Barta and Temple with polynomials for a Coulomb-plus-linear potential in a ball

(a) A particle in the unit ball, with ψ = 0 on the boundary, has H = −∇² + V with V = 2/r − 8r (ħ²/2m = 1). E₀ is its lowest energy. Enclose E₀.
(b) As in (a), with V = 4/r − 8r.
(c) As in (a), with V = 6/r − 8r.

Bounds are rounded outwards (lower ones down, upper ones up), the second level without V is rounded down, and energy variances are rounded up. Gaps and percentages come from the rounded numbers as printed.

(a) The ground state has no node, so work among radial states. Here ∇²ψ = ψ″ + 2ψ′/r, with weight r².

If ψ > 0 inside, Barta's inequality gives E₀ ≥ inf U, where U = Hψ/ψ.

For ψ = (1 − r)(1 + 2r) = 1 + r − 2r², Hψ = 14 − 12r − 8r² + 16r³, and
  (1 − r)(1 + 2r)(U − 8) = 6 − 20r + 8r² + 16r³ = (r − 1/2)²(24 + 16r) ≥ 0
so E₀ ≥ 8.

Without V the second level of this sector is 4π² > 39. As
  r(V + 6) = 2 + 6r − 8r² = (1 − r)(2 + 8r) ≥ 0
H's second level is E₁ ≥ 39 − 6 = 33 = ρ. If E₁ ≥ ρ, then (H − E₀)(H − ρ) ≥ 0, so a state of mean energy η < ρ and variance σ² gives Temple's bounds η − σ²/(ρ − η) ≤ E₀ ≤ η.

For ψ = 1 + 2r − 5r² + 2r³, (H − 10)ψ = −2/r + 24 − 62r + 38r² + 20r³ − 16r⁴. Averaging over the normalized measure, ⟨rⁿ⟩ = 3/(n + 3). Then
  ‖ψ‖² = ⟨1 + 4r − 6r² − 16r³ + 33r⁴ − 20r⁵ + 4r⁶⟩ = 1 + 3 − 18/5 − 8 + 99/7 − 15/2 + 4/3 = 79/210
  (ψ, (H − 10)ψ) = ⟨−2/r + 20 − 4r − 210r² + 454r³ − 290r⁴ − 56r⁵ + 120r⁶ − 32r⁷⟩ = −3 + 20 − 3 − 126 + 227 − 870/7 − 21 + 40 − 48/5 = 4/35
  ‖(H − 10)ψ‖² = ⟨4/r² − 96/r + 824 − 3128r + 5588r² − 3688r³ − 1804r⁴ + 3504r⁵ − 816r⁶ − 640r⁷ + 256r⁸⟩ = 12 − 144 + 824 − 2346 + 16764/5 − 1844 − 5412/7 + 1314 − 272 − 192 + 768/11 = 568/385
so η = 10 + (4/35)/(79/210) = 814/79 and σ² = (568/385)/(79/210) − (24/79)² < 3.83. Thus E₀ ≥ 814/79 − 3.83/(33 − 814/79) > 10.135.

So 10.135 ≤ E₀ ≤ 10.304, a gap of 1.6% of the kinetic energy (10.3). Numerically (uncertified) E₀ ≈ 10.2793. On the same scale the lower bounds 8.000 and 10.135 miss it by 22% and 1.4%, and the upper by 0.24%.

(b) For ψ = (1 − r)(1 + 3r) = 1 + 2r − 3r², Hψ = 26 − 20r − 16r² + 24r³, and
  (1 − r)(1 + 3r)(U − 59/5) = 71/5 − 218r/5 + 97r²/5 + 24r³ = 24r(r − 1/2)² + (217/5)(r − 4/7)² + 1/35 ≥ 0
so E₀ ≥ 59/5 = 11.8.

As
  r(V + 4) = 4 + 4r − 8r² = (1 − r)(4 + 8r) ≥ 0
H's second level is E₁ ≥ 39 − 4 = 35 = ρ.

For ψ = 1 + 2r − 5r² + 2r³, (H − 15)ψ = 23 − 82r + 67r² + 10r³ − 16r⁴. Averaging over the normalized measure, ⟨rⁿ⟩ = 3/(n + 3). Then
  ‖ψ‖² = ⟨1 + 4r − 6r² − 16r³ + 33r⁴ − 20r⁵ + 4r⁶⟩ = 1 + 3 − 18/5 − 8 + 99/7 − 15/2 + 4/3 = 79/210
  (ψ, (H − 15)ψ) = ⟨23 − 36r − 212r² + 600r³ − 495r⁴ + 52r⁵ + 100r⁶ − 32r⁷⟩ = 23 − 27 − 636/5 + 300 − 1485/7 + 39/2 + 100/3 − 48/5 = −23/210
  ‖(H − 15)ψ‖² = ⟨529 − 3772r + 9806r² − 10528r³ + 2113r⁴ + 3964r⁵ − 2044r⁶ − 320r⁷ + 256r⁸⟩ = 529 − 2829 + 29418/5 − 5264 + 6339/7 + 2973/2 − 2044/3 − 96 + 768/11 = 9601/2310
so η = 15 + (−23/210)/(79/210) = 1162/79 and σ² = (9601/2310)/(79/210) − (23/79)² < 11. Thus E₀ ≥ 1162/79 − 11/(35 − 1162/79) > 14.16.

So 14.16 ≤ E₀ ≤ 14.71, a gap of 5.1% of the kinetic energy (10.8). Numerically (uncertified) E₀ ≈ 14.478. On the same scale the lower bounds 11.80 and 14.16 miss it by 25% and 2.9%, and the upper by 2.1%.

(c) For ψ = (1 − r)(1 + 4r) = 1 + 3r − 4r², Hψ = 42 − 32r − 24r² + 32r³, and
  (1 − r)(1 + 4r)(U − 46/3) = 80/3 − 78r + 112r²/3 + 32r³ = 32r(r − 2/3)² + 80(r − 83/144)² + 115/1296 ≥ 0
so E₀ ≥ 46/3 > 15.33.

As
  r(V + 2) = 6 + 2r − 8r² = (1 − r)(6 + 8r) ≥ 0
H's second level is E₁ ≥ 39 − 2 = 37 = ρ.

For ψ = 1 + 4r − 8r² + 3r³, (H − 19)ψ = −2/r + 53 − 168r + 138r² + 7r³ − 24r⁴. Averaging over the normalized measure, ⟨rⁿ⟩ = 3/(n + 3). Then
  ‖ψ‖² = ⟨1 + 8r − 58r³ + 88r⁴ − 48r⁵ + 9r⁶⟩ = 1 + 6 − 29 + 264/7 − 18 + 3 = 5/7
  (ψ, (H − 19)ψ) = ⟨−2/r + 45 + 60r − 964r² + 2062r³ − 1604r⁴ + 262r⁵ + 213r⁶ − 72r⁷⟩ = −3 + 45 + 45 − 2892/5 + 1031 − 4812/7 + 393/4 + 71 − 108/5 = −5/28
  ‖(H − 19)ψ‖² = ⟨4/r² − 212/r + 3481 − 18360r + 42824r² − 45530r³ + 14148r⁴ + 9996r⁵ − 6575r⁶ − 336r⁷ + 576r⁸⟩ = 12 − 318 + 3481 − 13770 + 128472/5 − 22765 + 42444/7 + 7497/2 − 6575/3 − 504/5 + 1728/11 = 25301/2310
so η = 19 + (−5/28)/(5/7) = 75/4 and σ² = (25301/2310)/(5/7) − (1/4)² < 15.3. Thus E₀ ≥ 75/4 − 15.3/(37 − 75/4) = 26151/1460 > 17.91.

So 17.91 ≤ E₀ ≤ 18.75, a gap of 7.4% of the kinetic energy (11.4). Numerically (uncertified) E₀ ≈ 18.470. On the same scale the lower bounds 15.33 and 17.91 miss it by 28% and 4.9%, and the upper by 2.5%.